Certifying the spin gap of a C₁₈H₁₄ hydrocarbon with three hexagons in the Hubbard model

The molecule is C₁₈H₁₄, with the SMILES C=C1C=CC(=CC2=CC3=CC=CC=C3C=C2)C=C1. Its 18 carbons, numbered in that order, have one π orbital each, and the 20 bonds are 1–2–…–16, 17–18, 2–18, 5–17, 7–16 and 9–14. The Hamiltonian is H = −t Σ hᵢⱼ + U Σ nᵢ↑nᵢ↓, where hᵢⱼ = Σσ (c†ᵢσ cⱼσ + h.c.) hops along a bond. Here t = 1 and U = 1.5, so energies are in units of t.

For 18 π electrons in this finite lattice model, E(M) is the lowest energy with Sᶻ = M, that is, with total spin at least M. Is the ground state a singlet, and by what margin?

Bounds are rounded outwards (lower ones down, upper ones up). Gaps and percentages come from the rounded numbers.

The Hückel levels are ±2.362, ±2.181, ±1.800, ±1.449, ±1.299, ±1.064, ±1, ±0.668 and ±0.242, so 18 free electrons close a shell below a gap of 0.484. Atoms 1, 3, 5, 7, 9, 11, 13, 15 and 18 form one sublattice, against nine in the other, so Lieb's theorem gives S = 0, but not the size of the gap.

Free electrons have −24.13 at M = 0 and −23.65 at M = 1. With the interaction, matrix-product states of bond dimension 200 give E(0) ≤ −18.110 and E(1) ≤ −17.798.

The trial states suggest Δ = E(1) − E(0) ≈ 0.312, but a positive lower bound on Δ needs a lower bound on E(1) above −18.110. We minimize ⟨H⟩ over moments for which ⟨A†B⟩ is a positive semidefinite matrix, and verify the dual solution in interval arithmetic. The sector enters as ⟨A†Z⟩ = 0 for Z = Σnᵢ − 18 and, for M = 1, the total Sᶻ − 1. Moments are averaged over particle–hole conjugation and the symmetry (3↔18, 4↔17). Rung 0 draws A and B from 1, cᵢσ, nᵢ, nᵢ↑nᵢ↓, cᵢ↑cᵢ↓ and the spins Sᵢ, and each later rung adds a family, all together with adjoints, spin-rotated images and i ↔ j.

rung | added | moments | seconds | E(0) ≥ | E(1) ≥ | Δ ≥ | Δ ≤
0 | – | 573 and 1014 | 1.3 | −24.130 | −23.647 | −5.537 | 6.332
1 | nᵢ↓cᵢ↑ on the 18 atoms | 752 and 1381 | 2.2 | −18.652 | −18.318 | −0.208 | 0.854
2 | Sᶻᵢcⱼ↑ + S⁻ᵢcⱼ↓ on the 20 bonds | 1500 and 2945 | 15 | −18.374 | −18.051 | 0.059 | 0.576

Rung 2 is the first to prove Δ > 0, and the last bracket is 166% as wide as the expected gap. So the ground state is a singlet, and these bounds put every other spin at least 0.059 higher. The differences of each rung's two lower bounds, 0.334 and 0.323 from rung 1 on, are only estimates. At rung 1, a rotation-invariant mixture with only ⟨S²⟩ ≥ 2 has 752 moments and gives E(1) ≥ −18.652, a loss of 0.334.

Some uncertified moments at rung 2, beside the symmetry-averaged trial states', are:

moment | M = 0, optimum | M = 0, trial | M = 1, optimum | M = 1, trial
⟨Sᶻ₁⟩ | 0.000 | 0.000 | 0.325 | 0.363
⟨Sᶻ₂⟩ | 0.000 | 0.000 | −0.007 | −0.009
⟨Sᶻ₃⟩ | 0.000 | 0.000 | 0.066 | 0.066
⟨Sᶻ₄⟩ | 0.000 | 0.000 | 0.036 | 0.033
⟨Sᶻ₅⟩ | 0.000 | 0.000 | 0.028 | 0.026
⟨Sᶻ₆⟩ | 0.000 | 0.000 | 0.199 | 0.244
⟨Sᶻ₇⟩ | 0.000 | 0.000 | −0.005 | −0.021
⟨Sᶻ₈⟩ | 0.000 | 0.000 | 0.113 | 0.123
⟨h₁₂⟩ | 1.345 | 1.387 | 1.069 | 1.006
⟨h₂₃⟩ | 0.952 | 0.919 | 1.075 | 1.105
⟨h₃₄⟩ | 1.480 | 1.528 | 1.334 | 1.328
⟨h₄₅⟩ | 0.987 | 0.950 | 1.103 | 1.137
⟨h₅₆⟩ | 1.196 | 1.265 | 0.946 | 0.876
⟨h₆₇⟩ | 0.991 | 0.931 | 1.077 | 1.074
⟨h₇₈⟩ | 1.185 | 1.237 | 1.109 | 1.145
⟨h₇,₁₆⟩ | 1.027 | 1.032 | 1.008 | 0.984

For other values of U the first rungs give these lower bounds on Δ.

U | E(0) ≤ | E(1) ≤ | difference | rung 1 | rung 2
1 | −19.951 | −19.597 | 0.354 | 0.083 | 0.214
2 | −16.424 | −16.146 | 0.278 | −0.518 | −0.102
4 | −11.264 | −11.061 | 0.203 | −1.498 | −0.661
8 | −6.364 | −6.241 | 0.123 | −1.782 | −0.858
16 | −3.305 | −3.241 | 0.064 | −1.195 | −0.558